Shifting the density of three strictly correlated atoms on 8 sites of a square lattice

A finite lattice model has three atoms, at most one per site. The sites are A (1,0), B (2,0), C (1,1), D (2,1), E (0,2), F (1,2), G (2,2), H (2,3):

    A B
    C D
  E F G
      H

The soft-core pair energy 200/(1 + r⁶/27) is rounded to w = 193, 154, 59, 36, 10, 7, 5 at squared distances r² = 1, 2, 4, 5, 8, 9, 10. For 0 ≤ x ≤ 0.6 the mean occupations are ρ = A x, B 0.6 − x, C 0.6 − x, D 0.2, E 0.1 + x, F 0.5, G 0.5, H 0.5. A plan is a mixture of configurations (lists of occupied sites) with these means, and V(x) is the least mean repulsion of any plan.

The pair energies are
    B   C   D   E   F   G   H
A 193 193 154  36  59  36   5
B     154 193  10  36  59   7
C         193 154 193 154  36
D              36 154 193  59
E                 193  59  36
F                     193 154
G                         193

Lower bounds. For a potential u on the sites, let c be the least of repulsion minus summed u over the 56 configurations. Averaging over a plan gives V(x) ≥ c + Σ u_i ρ_i(x), a line of slope u_A + u_E − u_B − u_C. Each u below is optimal at the stated x, and a configuration that attains c is in brackets.
1. At x = 0, u = (0, 0, 239, 91, 26, 186, 144, 0) has c = 288 − 330 = −42 (AFG) and Σuρ = 329.2 − 213x, so V ≥ 287.2 − 213x.
2. At x = 0.6, u = (21, 0, 186, 91, 178, 335, 206, 136) has c = 131 − 405 = −274 (AEG) and Σuρ = 486.1 + 13x, so V ≥ 212.1 + 13x.
3. Lines 1 and 2 cross at x ≈ 0.33, where u = (3, 0, 186, 91, 29, 186, 91, 3) has c = 131 − 123 = 8 (AEG) and Σuρ = 272.7 − 154x, so V ≥ 280.7 − 154x.
4. Lines 1 and 3 cross at x ≈ 0.11, where u = (0, 0, 186, 91, 26, 186, 91, 0) has c = 288 − 277 = 11 (AFG) and Σuρ = 270.9 − 160x, so V ≥ 281.9 − 160x.
5. Lines 2 and 3 cross at x ≈ 0.41, where u = (3, 0, 186, 91, 160, 317, 248, 160) has c = 131 − 411 = −280 (AEG) and Σuρ = 508.3 − 23x, so V ≥ 228.3 − 23x.

Upper bounds. At both ends, and wherever the highest line changes, a plan attains it:
x = 0: 0.4 BFG + 0.2 BCH + 0.2 CDH + 0.1 CEG + 0.1 CFH costs 0.4·288 + 0.2·197 + 0.2·288 + 0.1·367 + 0.1·383 = 287.2.
Lines 1 and 4, x = 5.3/53 = 0.1: 0.2 BEG + 0.2 BFG + 0.2 CDH + 0.2 CFH + 0.1 AFG + 0.1 BCH costs 0.2·128 + 0.2·288 + 0.2·288 + 0.2·383 + 0.1·288 + 0.1·197 = 265.9.
Lines 4 and 3, x = 1.2/6 = 0.2: 0.3 BEG + 0.2 AFG + 0.2 CDH + 0.2 CFH + 0.1 BFH costs 0.3·128 + 0.2·288 + 0.2·288 + 0.2·383 + 0.1·197 = 249.9.
Lines 3 and 5, x = 52.4/131 = 0.4: 0.2 AEG + 0.2 AFG + 0.2 CFH + 0.2 DEH + 0.1 BEG + 0.1 BFH costs 0.2·131 + 0.2·288 + 0.2·383 + 0.2·131 + 0.1·128 + 0.1·197 = 219.1.
Lines 5 and 2, x = 16.2/36 = 0.45: 0.3 AEG + 0.2 DEH + 0.15 AFG + 0.15 BFH + 0.15 CFH + 0.05 EFG costs 0.3·131 + 0.2·131 + 0.15·288 + 0.15·197 + 0.15·383 + 0.05·445 = 217.95.
x = 0.6: 0.3 AEG + 0.3 AFH + 0.2 DEH + 0.2 EFG costs 0.3·131 + 0.3·218 + 0.2·131 + 0.2·445 = 219.9.
Mixing neighbouring plans attains it in between, so V is exact throughout. Its greatest sag below its end-to-end chord is 23.23, and relative to that the largest gap was 56% with 2 lines and 6.1% with 3 or 4.

At a kink two potentials are optimal, so their difference stops a combination of counts n from fluctuating:
x | slope | in every optimal plan
0.1 | −213 → −160 | n(CG) = 1
0.2 | −160 → −154 | n(AEH) = 1
0.4 | −154 → −23 | 157n(GH) + 131n(EF) = 288
0.45 | −23 → 13 | 3n(AEF) − 4n(H) − 7n(G) = −1, and also n(AEFH) = 2
For any bias b between −154 and −23, V(x) − bx is least at x = 0.4.